Frustrating spins 1/2 on an 8-site fragment of the face-centred cubic lattice

All 8 sites have spin s = 1/2. H = Σ J Sᵢ·Sⱼ over 15 bonds:
J = 1 on 1–5, 1–6, 2–6, 3–5, 3–6, 3–8, 4–6, 5–7, 6–7, 7–8
J = x on 1–3, 1–7, 2–4, 5–8, 6–8
As x rises from 0, bound the first point x* at which the ground state's total spin changes.

Bounds are rounded outwards (lower ones down, upper ones up), and the intercepts and slopes of the states' lines are rounded up. Percentages come from the printed bounds.

Write H = A + xB. For x ≤ 0, Lieb–Mattis applies to the sublattices {1,2,3,4,7} and {5,6,8}, of spins 5×1/2 = 5/2 and 3×1/2 = 3/2, so S = 1. Let E be the lowest energy with S = 1, and F that of the other 4 sectors. Certified diagonalization (<0.1 s) gives, at x = 0:
S | multiplets | energy ≥ | slope ⟨B⟩ ≤
0 | 14 | −3.415 | 0.165
1 | 28 | −3.811 | 1.131
2 | 20 | −2.787 | 0.981
3 | 7 | −0.760 | 1.037
4 | 1 | 2.499 | 1.251

Split B into solvable pieces, with S(…) summing spins:
  S₁·S(3,7) ≥ −(1/2)×(1 + 1) = −1
  S₈·S(5,6) ≥ −(1/2)×(1 + 1) = −1
  S₂·S₄ ≥ −(1/2)×(1/2 + 1) = −0.75
So B ≥ −1 − 1 − 0.75 = −2.75. By Weyl, F ≥ −3.415 − 2.75x while E's state at x = 0 gives E ≤ −3.81 + 1.131x, so x* ≥ 0.395/3.881 ≥ 0.101.

E and F are concave, so they lie above their chords and below their states' lines ⟨A⟩ + x⟨B⟩. The spin holds while one of E's lines is under F's chords, and has changed once one of F's lines is under E's chords. A coarse scan first finds the spin changed at x = 0.5, so start there.
x = 0.5: E ≥ −3.295 with line −3.721 + 0.855x, and F ≥ −3.376 (S = 0) with line −3.333 − 0.083x.
  −3.721 + 0.855x minus F's chord is −0.306 at 0 and 0.0825 at 0.5, so x* ≥ 0.5×0.306/0.3885 ≥ 0.393.
  −3.333 − 0.083x minus E's chord is 0.478 at 0 and −0.0795 at 0.5, so x* ≤ 0.5×0.478/0.5575 ≤ 0.429.
x = 0.41: E ≥ −3.376 with line −3.764 + 0.949x, and F ≥ −3.372 (S = 0) with line −3.373 + 0.005x.
  [0, 0.41] is safe: at worst, at 0.41, −3.374 < −3.372.
  −3.764 + 0.949x minus F's chord is −0.00291 at 0.41 and 0.0865 at 0.5, so x* ≥ 0.41 + 0.09×0.00291/0.08941 ≥ 0.4129.
  −3.373 + 0.005x minus E's chord is 0.00505 at 0.41 and −0.0755 at 0.5, so x* ≤ 0.41 + 0.09×0.00505/0.08055 ≤ 0.4157.
x = 0.417: E ≥ −3.3689 with line −3.7616 + 0.942x, and F ≥ −3.3717 (S = 0) with line −3.371 − 0.0015x.
  −3.7616 + 0.942x minus F's chord is −0.00338 at 0.41 and 0.002914 at 0.417, so x* ≥ 0.41 + 0.007×0.00338/0.006294 ≥ 0.4137.
  −3.371 − 0.0015x minus E's chord is 0.004385 at 0.41 and −0.0027255 at 0.417, so x* ≤ 0.41 + 0.007×0.004385/0.0071105 ≤ 0.4144.

So 0.4137 ≤ x* ≤ 0.4144. The width is 0.17% of the lower end, and Weyl's bound reached 24% of that end. To first order in x, S = 0 would cross at (−3.415 + 3.811)/(1.131 − 0.165) ≈ 0.410. Classical spins start to cant near 0.500. Further diagonalization finds a ground state with S = 0 at x = 0.416, 0.5, 1, 1.5, 2, 3, 5 and 10.